The kinetic energy of AsH₂ from density matrices under an energy cap

AsH₂ lies in the yz plane, with z pointing from As along the bisector of its two equal bonds. It has As–H = 1.54 Å and ∠HAsH = 91°. Ĥ is the Coulomb Hamiltonian of 7 electrons (28 more are frozen) in 6 orbitals: 8a₁² 4b₂² 9a₁² 4b₁¹ of Hartree–Fock (ROHF) in cc-pVDZ, and the 2 virtual combinations closest to the STO-3G space. Its rounded integrals define a finite-basis problem, not the continuum one. Energies are in mEh, with totals counted from E(ROHF) = −2235.306 Eh. The spin-averaged Fock levels are 8a₁ −793 (73% on As), 4b₂ −489 (57% on H), 9a₁ −405 (76% on As), 4b₁ −153 (100% on As), 5b₂ 318 (58% on As) and 10a₁ 410 (51% on As). Percentages are uncertified weights of orbitals on sets of like atoms and, below, of vectors in excitations i → a of the ROHF determinant (only the largest are listed).

ψ is the lowest of 49 ²B₁ states (in C₂v), and A is the kinetic energy, ½Σp² over the 7 active electrons (in Eh). Operators are projected on these states. Enclose ⟨A⟩ in ψ by semidefinite programs over the 135 elements of the spin-averaged one- and two-electron density matrices, given the electron number N, the spin S and an upper bound U on the energy. Only the mean of S² is imposed, which is weaker than working in the state of largest S_z. Bounds are rounded outwards. Widths are taken from the printed bounds; other table entries, intermediate steps and diagnostics use unrounded values.

The one-electron matrix of A has the rounded eigenvalues 0.749, 0.851, 1.583, 2.198, 2.826, 3.278. Filling the unrounded ones from either end with 4 up spins and 3 down spins gives A₋ = 8.56 ≤ A ≤ A₊ = 18.19. Shell by shell, ROHF gives 2×1.985 (8a₁) + 2×1.181 (4b₂) + 2×1.588 (9a₁) + 1.583 (4b₁) ≈ 11.09. Every state has ⟨O†O⟩ ≥ 0 for O ~ aa (D), a†a† (Q) and a†a (G), and ⟨O†O + OO†⟩ ≥ 0 for aaa (T1) and a†aa (T2). For O ~ a†a that keep its spin and spatial symmetry, the eigenstate ψ also obeys 4 Brillouin equations ⟨[Ĥ, O]⟩ = 0 (B) and, being the lowest, stability, ⟨[O†, [Ĥ, O]]⟩ ≥ 0 (St). So ⟨A⟩ lies between the extremes of A over all density matrices that pass these tests and have ⟨Ĥ⟩ ≤ U; no gap is needed. With U = −35.05, from full CI, verified dual solutions give these intervals, whose widths are in units of 0.0956, the distance from ROHF's 11.0916 to the uncertified true 11.1872:
conditions | largest block | seconds | energy ≥ | ⟨A⟩ | width
D and occupations ≤ 2 | 10 | 0.19 | −1540 | [8.56, 16.77] | 86
DQ | 10 | 0.21 | −67 | [10.60, 11.89] | 13
DQG | 14 | 0.39 | −41.4 | [10.89, 11.48] | 6.2
DQG + B | 14 | 0.38 | −41.4 | [11.11, 11.29] | 1.9
DQG + T1 + T2 | 72 | 2.8 | −35.46 | [11.11, 11.27] | 1.7
DQG + T1 + T2 + B | 72 | 3.0 | −35.46 | [11.165, 11.210] | 0.47

B removes 69% of the DQG width. It cannot raise the energy bound, since the relaxed set is closed under orbital rotations. T1 and T2 take the distance from that bound to U from 6.35 to 0.41, for which a square-root law predicts a width of 0.59×√(0.41/6.35) ≈ 0.15; it is 0.16. Keeping occupations between 0 and 2, DQG + B gives [11.10, 11.30] without D, [11.05, 11.45] without Q and [11.06, 11.53] without G.

On states of this N and S, with the squares O†O sorted by O's spin, the DQG certificates read, with rounded multipliers, A − 10.89 ⪰ 0.0221(U − Ĥ) + squares, whose mean in ψ includes 40% from singlet G, 31% from triplet G and 24% from singlet Q; and 11.48 − A ⪰ 0.0245(U − Ĥ) + squares, whose mean in ψ includes 34% from singlet G, 34% from triplet G and 26% from singlet Q. DQG's extreme one-electron density matrices (uncertified) differ most in:
element | of A | at the minimum | in ψ | at the maximum
4b₂–5b₂ | 0.737 | −0.079 | 0.006 | 0.076
8a₁–10a₁ | 0.899 | −0.068 | 0.009 | 0.080
9a₁–10a₁ | 0.425 | −0.039 | −0.013 | 0.024
4b₂ | 1.181 | 1.969 | 1.968 | 1.950
The minimum has |⟨[Ĥ, O]⟩| = 150 for the rotation of 8a₁ into 10a₁, and a violated doublet T2 condition, led by a†(4b₁) a(4b₂) a(10a₁). The maximum has |⟨[Ĥ, O]⟩| = 150 for the rotation of 8a₁ into 10a₁, and a violated doublet T2 condition, led by a†(4b₁) a(4b₂) a(5b₂).

Looser caps give these intervals, beside the extremes over genuine states under the same cap:
cap U | all ²B₁ states (uncertified) | DQG | DQG + B | DQG + B + St
none | – | [8.56, 18.19] | [10.50, 16.49] | [10.71, 14.63]
0 (ROHF) | [10.53, 11.92] | [10.47, 11.98] | [11.03, 11.52] | [11.03, 11.52]
−34.4 (CISD) | [11.09, 11.28] | [10.87, 11.50] | [11.10, 11.29] | [11.10, 11.29]
−35.05 (full CI) | [11.179, 11.195] | [10.89, 11.48] | [11.11, 11.29] | [11.11, 11.29]

Under the ROHF cap, DQG + B gives a narrower interval than perfect knowledge of which density matrices belong to states would. With no cap, B and St leave 41% of DQG's interval, and B alone 62%. The ROHF value, 11.0916, is first excluded by DQG + B, and DQG + T1 + T2 + B proves that correlation in this space raises ⟨A⟩ by 0.073 to 0.119 Eh.